Where Temple's bound loses for ¹Σ⁺, ³Σ⁺ and ³Π in BHe₂⁷⁺ (line with spacings R and 3R/2, R = 0.8 bohr)

Two electrons move in the continuum around fixed nuclei: He(1), He(2) and B lie on a line in that order, with spacings R and 3R/2, where R = 0.8. In atomic units Ĥ = h₁ + h₂ + 1/r₁₂, with h = −∇²/2 − 2/r_He(1) − 2/r_He(2) − 5/r_B. Energies omit the nuclear repulsion, 4/0.8 + 10/1.2 + 10/2 ≈ 18.333. The point group is C∞v, of whose rotations about the z axis only multiples of 45° are used to sort the states. In each of the sectors ¹Σ⁺ (totally symmetric), ³Σ⁺ and ³Π (transforming like x), the levels are E₀ ≤ E₁ ≤ …, with each multiplet counted once. How is a trial function's residual spread over kinetic energy, and what does weighting it gain?

Bounds are rounded outwards (lower ones and ρ down, upper ones up), and gaps and percentages come from the printed numbers. Gaps, w and w·m are rounded up, and shares of ‖r‖² down.

Certified lower bounds on the levels of h include −15.184 (1σ), −8.422 (2σ), −6.058 (3σ), −5.696 (1π), −5.031 (4σ), −4.219 (2π) and −3.029 (3π). Their sums bound the levels of Ĥ, as the repulsion is positive. Bazley's projection, 1/r₁₂ ≥ (Q r₁₂ Q)⁻¹ with Q spanned by the pairs of 32 orbitals, restores part of it:

sector | some low configurations without repulsion | Bazley's E₀ ≥ | Bazley's E₁ ≥
¹Σ⁺ | (1σ)² −30.368, 1σ 2σ −23.606, 1σ 3σ −21.242 | −27.720 | −22.773
³Σ⁺ | 1σ 2σ −23.606, 1σ 3σ −21.242, 1σ 4σ −20.215 | −22.814 | −20.452
³Π | 1σ 1π −20.880, 1σ 2π −19.403, 1σ 3π −18.213 | −19.848 | −18.686

For a normalized ψ of K symmetrized correlated Gaussians, λ = ⟨Ĥ⟩ is an upper bound and r = (Ĥ − λ)ψ is the residual. If λ < ρ ≤ E₁, then (Ĥ − E₀)(Ĥ − ρ) ≥ 0, which gives Temple's E₀ ≥ λ − ‖r‖²/(ρ − λ). Even with half its kinetic energy, h is certified to stay above −32. So with T the electrons' kinetic energy and any s > 0, Ĥ + c ≥ (T + s)/2 for c = 64 + s/2. Dividing the product by Ĥ + c discounts the residual's short wavelengths, and gives the weighted bound E₀ ≥ λ − μ(ρ + c)/(ρ − λ) for a certified μ ≥ 2⟨r|(T + s)⁻¹|r⟩. Both norms are rounded up far enough to cover the rounding of λ.

Both norms come from m(t) = ⟨r|exp(−tT)|r⟩, in which kinetic energies above about 1/t are damped: ‖r‖² = m(0), and μ must be at least 2∫exp(−st)m(t)dt over t > 0. That integrand is convex, so trapezoids overestimate it, and any μ ≥ Σ w·m will do. The weight w is exp(−st) times the lengths of the intervals beside t, with 2/s for the unbounded one. Each sector's first table has m for several bases, and that sum for the largest, all rounded up. Its second compares some smaller bases' gaps with their error, estimated by the height δ of their λ above the best one.

¹Σ⁺ has ρ = −22.773, s = 20 and c = 74:

t | m, K = 8 | m, K = 32 | m, K = 128 | w | w·m
0 | 98.8 | 20.0 | 3.11 | 2.00×10⁻⁷ | 6.22×10⁻⁷
2×10⁻⁷ | not computed | not computed | 0.199 | 1.00×10⁻⁶ | 1.99×10⁻⁷
1×10⁻⁶ | not computed | not computed | 0.0430 | 4.80×10⁻⁶ | 2.07×10⁻⁷
5×10⁻⁶ | not computed | 2.60 | 0.0129 | 1.90×10⁻⁵ | 2.46×10⁻⁷
2×10⁻⁵ | 45.3 | 0.880 | 0.00473 | 9.50×10⁻⁵ | 4.50×10⁻⁷
0.0001 | 15.9 | 0.242 | 0.00130 | 0.000480 | 6.24×10⁻⁷
0.0005 | 3.45 | 0.0644 | 0.000337 | 0.00189 | 6.37×10⁻⁷
0.002 | 0.970 | 0.0203 | 9.30×10⁻⁵ | 0.00913 | 8.50×10⁻⁷
0.01 | 0.192 | 0.00447 | 1.47×10⁻⁵ | 0.0393 | 5.78×10⁻⁷
0.05 | 0.0480 | 0.000534 | 1.67×10⁻⁶ | 0.0516 | 8.62×10⁻⁸

The sum is at most 4.50×10⁻⁶. With μ = 4.50×10⁻⁶ and λ = −27.4102492 the gap is 4.50×10⁻⁶·51.227/4.6372492 ≤ 0.0000498, against Temple's 3.11/4.6372492 ≤ 0.671. So E₀ ∈ [−27.4102990, −27.4102492].

K | λ | δ | ‖r‖² | μ | Temple gap/δ | weighted gap/δ
2 | −26.868 | 0.542 | 298 | 1.11 | 134 | 26
4 | −27.265 | 0.145 | 207 | 0.301 | 318 | 24
8 | −27.388 | 0.0222 | 98.8 | 0.0395 | 964 | 20
16 | −27.4067 | 0.00355 | 46.4 | 0.00775 | 2821 | 24
32 | −27.40989 | 0.000359 | 20.0 | 0.000861 | 12015 | 26

³Σ⁺ has ρ = −20.452, s = 20 and c = 74:

t | m, K = 16 | m, K = 64 | m, K = 256 | w | w·m
0 | 65.0 | 10.7 | 2.18 | 2.00×10⁻⁷ | 4.36×10⁻⁷
2×10⁻⁷ | not computed | not computed | 0.194 | 1.00×10⁻⁶ | 1.94×10⁻⁷
1×10⁻⁶ | not computed | not computed | 0.0377 | 4.80×10⁻⁶ | 1.81×10⁻⁷
5×10⁻⁶ | not computed | 1.67 | 0.0106 | 1.90×10⁻⁵ | 2.02×10⁻⁷
2×10⁻⁵ | not computed | 0.842 | 0.00466 | 9.50×10⁻⁵ | 4.43×10⁻⁷
0.0001 | 14.3 | 0.243 | 0.00181 | 0.000480 | 8.69×10⁻⁷
0.0005 | 4.72 | 0.0568 | 0.000678 | 0.00189 | 1.29×10⁻⁶
0.002 | 1.73 | 0.0182 | 0.000243 | 0.00913 | 2.22×10⁻⁶
0.01 | 0.322 | 0.00417 | 4.91×10⁻⁵ | 0.0393 | 1.93×10⁻⁶
0.05 | 0.0433 | 0.000535 | 5.39×10⁻⁶ | 0.0516 | 2.79×10⁻⁷

The sum is at most 8.05×10⁻⁶. With μ = 8.05×10⁻⁶ and λ = −22.798604 the gap is 8.05×10⁻⁶·53.548/2.346604 ≤ 0.000184, against Temple's 2.18/2.346604 ≤ 0.930. So E₀ ∈ [−22.798788, −22.798604].

K | λ | δ | ‖r‖² | μ | Temple gap/δ | weighted gap/δ
1 | −20.506 | 2.29 | 194 | 3.13 | 1569 | 1355
2 | −22.036 | 0.763 | 189 | 1.03 | 156 | 46
4 | −22.479 | 0.320 | 135 | 0.341 | 208 | 28
8 | −22.686 | 0.113 | 93.3 | 0.175 | 370 | 37
16 | −22.773 | 0.0256 | 65.0 | 0.0532 | 1094 | 48

³Π has ρ = −18.686, s = 20 and c = 74 (its Gaussians also reach ³Φ, which Bazley's bound puts above −17.324):

t | m, K = 16 | m, K = 64 | m, K = 256 | w | w·m
0 | 43.0 | 9.27 | 3.33 | 1.00×10⁻⁶ | 3.33×10⁻⁶
1×10⁻⁶ | not computed | not computed | 0.134 | 5.00×10⁻⁶ | 6.70×10⁻⁷
5×10⁻⁶ | not computed | 0.853 | 0.0407 | 1.90×10⁻⁵ | 7.74×10⁻⁷
2×10⁻⁵ | 15.5 | 0.316 | 0.0160 | 9.50×10⁻⁵ | 1.52×10⁻⁶
0.0001 | 5.32 | 0.109 | 0.00573 | 0.000480 | 2.76×10⁻⁶
0.0005 | 1.76 | 0.0339 | 0.00181 | 0.00189 | 3.43×10⁻⁶
0.002 | 0.505 | 0.0124 | 0.000632 | 0.00913 | 5.78×10⁻⁶
0.01 | 0.132 | 0.00309 | 0.000175 | 0.0393 | 6.88×10⁻⁶
0.05 | 0.0278 | 0.000535 | 2.87×10⁻⁵ | 0.0516 | 1.49×10⁻⁶

The sum is at most 2.67×10⁻⁵. With μ = 2.68×10⁻⁵ and λ = −19.82323 the gap is 2.68×10⁻⁵·55.314/1.13723 ≤ 0.00131, against Temple's 3.33/1.13723 ≤ 2.93. So E₀ ∈ [−19.82454, −19.82323].

K | λ | δ | ‖r‖² | μ | Temple gap/δ | weighted gap/δ
2 | −19.244 | 0.579 | 177 | 0.812 | 548 | 139
4 | −19.628 | 0.195 | 128 | 0.245 | 697 | 74
8 | −19.765 | 0.0582 | 65.3 | 0.0705 | 1040 | 62
16 | −19.811 | 0.0122 | 43.0 | 0.0195 | 3133 | 79

At most 2.72 m(t) of ‖r‖² can lie at kinetic energies T < 1/t, so the rest lies higher. That share is shown for the largest basis, using a lower bound on its ‖r‖². The table also gives the factors by which the error and the two norms fall as K grows, and the enclosure's width relative to the ionization energy (the ion's ground energy, from a separate trial function, less this level's upper bound: −15.182 + 27.410 = 12.228 for ¹Σ⁺, −15.182 + 22.798 = 7.616 for ³Σ⁺, −15.182 + 19.823 = 4.641 for ³Π).

sector | share of ‖r‖² | K | δ falls by | μ by | ‖r‖² by | width | seconds for the largest basis
¹Σ⁺ | 1 − 2.72·0.199/3.10 ≥ 82% at T > 5000000 | 8 → 32 | 62 | 46 | 4.9 | 0.00041% | 11
³Σ⁺ | 1 − 2.72·0.194/2.17 ≥ 75% at T > 5000000 | 4 → 16 | 13 | 6.4 | 2.1 | 0.0024% | 39
³Π | 1 − 2.72·0.134/3.31 ≥ 88% at T > 1000000 | 4 → 16 | 16 | 13 | 3.0 | 0.028% | 67